The equation of state of the ionic Hubbard model on a chain with triangles, hexagons and four sites per cell

Spin-½ electrons move on an infinite one-dimensional lattice with sites A, B, C and D in each cell. Each cell's bonds, with the far end's cell offset in brackets, are of four types:
  α: A–B, A–C
  β: B–D, C–D(1)
  γ: B–C(1)
  δ: C–B(1)
Coordination numbers are 2 for A and D, and 4 for B and C.

  H = −Σ_bonds t T_ij + Σ_sites [U d_i + ε n_i],

with T_ij = Σ_σ (c†_iσ c_jσ + h.c.), n_i = n_i↑ + n_i↓ and d_i = n_i↑ n_i↓. Here t = 1 and U = 8; ε = 2 on A; ε = −2 on B, C and D. Let e(n) be the ground-state energy per site at n electrons per site. What do bounds on it prove about the chemical potential, the charge gap at n = 3/2 and phase separation?

Bounds are rounded outwards (lower ones down, upper ones up), and the lines' intercepts down. Percentages come from the printed numbers.

Lower bounds come from Anderson's argument. In a symmetry-averaged state equivalent terms have equal means, so one cell of H − μ Σ n_i has the same mean as any cluster operator h with the same total coefficient for each type of term. That mean is at least the lowest level of h over all particle numbers, or the sum of these if several clusters share h. The equivalent sites are B ~ C. The coefficients are optimized on the sites A0 C0 B1 D1 (I) and B0 C1 B2 D2 (II), and then on C0 A1 B1 D1 A2 C2 B3 D3, there with T_ij and S_i·S_j allowed on further pairs (S_i the spin at i), in 6 s a point. Sites are named by position, so B1 is site B of cell 1. Upper bounds are from matrix-product states of bond dimension up to 56. The gap between the two is given relative to the energy that the upper bound gains over uncorrelated sites, filled at random so as to minimize just the on-site terms.

At n = 3/2, with sites numbered from 1 as listed, the coefficients on four sites, at μ = 7.67, round to
  h on I = −2 T_12 − 0.71 T_24 − 0.67 T_34 − 0.33 T_23 + 8 d_1 + 8.55 d_2 + 2.59 d_4 − 5.67 n_1 − 9.79 n_2 − 0.3 n_3 − 4.04 n_4.
  h on II = −0.33 T_24 − 0.29 T_34 − T_12 − 0.67 T_23 + 1.86 d_1 + 3.97 d_2 + 1.62 d_3 + 5.41 d_4 − 2.42 n_1 − 4.87 n_2 − 1.96 n_3 − 5.63 n_4.
With 0, 1, 2, … electrons the lowest levels are about 0.00, −10.68, −17.50, −21.60, −23.65, −23.715, −23.714, −23.707, −20.46 on I; 0.00, −5.89, −11.13, −14.41, −16.39, −17.33, −17.439, −17.439, −16.90 on II. The proved minima give e ≥ [−23.7153 − 17.4395 + 7.67 × 6]/4 ≥ 1.216. A separate certificate, not shown, has less rounded coefficients, and its own minima over all particle numbers give 1.218.

The table's other lower bounds, including all those on 8 sites, come from separate certificates that are not shown. Unless stated otherwise, what follows uses the better lower bound in each row. Each certificate holds at every density, as a line of slope μ below e(n).
n | lower bound, 4 sites | lower bound, 8 sites | upper bound | uncorrelated sites | gap | the better bound's line
1/8 | −0.621 | −0.621 | −0.589 | −0.250 | 9.4% | −0.001 − 4.962n
1/4 | −1.181 | −1.167 | −1.098 | −0.500 | 12% | −0.281 − 3.544n
1/2 | −1.966 | −1.883 | −1.806 | −1.000 | 9.6% | −0.957 − 1.853n
3/4 | −2.126 | −1.970 | −1.896 | −1.500 | 19% | −2.763 + 1.057n
1 | −1.808 | −1.543 | −1.432 | −1.000 | 26% | −4.18 + 2.637n
5/4 | −0.568 | −0.365 | −0.225 | 0.500 | 19% | −7.462 + 5.677n
3/2 | 1.218 | 1.333 | 1.426 | 2.000 | 16% | −9.331 + 7.109n
13/8 | 2.218 | 2.281 | 2.367 | 2.750 | 22% | −10.9 + 8.111n
7/4 | 3.316 | 3.346 | 3.371 | 3.500 | 19% | −14.993 + 10.479n
Exactly, e(0) = 0 and e(2) = 6.

Since e is convex, its slopes on either side of n lie between those of any chords to a lower and a higher density. The best chords give:
  n = 1/8: μ ≥ (−0.621 − 0)/0.125 ≥ −4.97 and μ ≤ (−1.098 + 0.621)/0.125 ≤ −3.81
  n = 1/4: μ ≥ (−1.167 + 0.589)/0.125 ≥ −4.63 and μ ≤ (−1.806 + 1.167)/0.25 ≤ −2.55
  n = 1/2: μ ≥ (−1.883 + 1.098)/0.25 ≥ −3.14 and μ ≤ (−1.896 + 1.883)/0.25 ≤ −0.05
  n = 3/4: μ ≥ (−1.970 + 1.806)/0.25 ≥ −0.66 and μ ≤ (−1.432 + 1.970)/0.25 ≤ 2.16
  n = 1: μ ≥ (−1.543 + 1.896)/0.25 ≥ 1.41 and μ ≤ (−0.225 + 1.543)/0.25 ≤ 5.28
  n = 5/4: μ ≥ (−0.365 + 1.432)/0.25 ≥ 4.26 and μ ≤ (1.426 + 0.365)/0.25 ≤ 7.17
  n = 3/2: μ ≥ (1.333 + 0.225)/0.25 ≥ 6.23 and μ ≤ (3.371 − 1.333)/0.25 ≤ 8.16
  n = 13/8: μ ≥ (2.281 − 1.426)/0.125 ≥ 6.84 and μ ≤ (3.371 − 2.281)/0.125 ≤ 8.72
  n = 7/4: μ ≥ (3.346 − 2.367)/0.125 ≥ 7.83 and μ ≤ (6 − 3.346)/0.25 ≤ 10.62
The charge gap at n = 3/2, the jump of the slope, is at most 8.16 − 6.23 = 1.93. Chords cannot show that it is positive.

If two densities coexist, e is linear between them. That rules out these pairs, and any that enclose them:
  0 and 1/4: mixed with weights 1/2 and 1/2, they have energy at least −0.584, but e(1/8) ≤ −0.589;
  1/8 and 1/2: mixed with weights 2/3 and 1/3, they have energy at least −1.042, but e(1/4) ≤ −1.098;
  1/4 and 3/4: mixed with weights 1/2 and 1/2, they have energy at least −1.569, but e(1/2) ≤ −1.806;
  1/2 and 1: mixed with weights 1/2 and 1/2, they have energy at least −1.713, but e(3/4) ≤ −1.896;
  3/4 and 5/4: mixed with weights 1/2 and 1/2, they have energy at least −1.168, but e(1) ≤ −1.432;
  1 and 3/2: mixed with weights 1/2 and 1/2, they have energy at least −0.105, but e(5/4) ≤ −0.225;
  5/4 and 7/4: mixed with weights 1/2 and 1/2, they have energy at least 1.490, but e(3/2) ≤ 1.426;
  13/8 and 2: mixed with weights 2/3 and 1/3, they have energy at least 3.520, but e(7/4) ≤ 3.371.

At a given μ the density minimizes e − μn. A line a + sn and a trial value Φ of e − μn then require a + (s − μ)n ≤ Φ.
  At μ = −2 the state with n = 1/2 reaches −0.806, so n ≥ (−0.806 + 0.281)/(−3.544 + 2) ≥ 0.34 and n ≤ (−0.806 + 2.763)/(1.057 + 2) ≤ 0.65.
  At μ = 1 the state with n = 3/4 reaches −2.646, so n ≥ (−2.646 + 0.957)/(−1.853 − 1) ≥ 0.59 and n ≤ (−2.646 + 4.180)/(2.637 − 1) ≤ 0.94.
  At μ = 4.5 the state with n = 1 reaches −5.932, so n ≥ (−5.932 + 4.180)/(2.637 − 4.5) ≥ 0.94 and n ≤ (−5.932 + 7.462)/(5.677 − 4.5) ≤ 1.30.
  At μ = 7.5 the state with n = 3/2 reaches −9.824, so n ≥ (−9.824 + 7.462)/(5.677 − 7.5) ≥ 1.29 and n ≤ (−9.824 + 14.993)/(10.479 − 7.5) ≤ 1.74.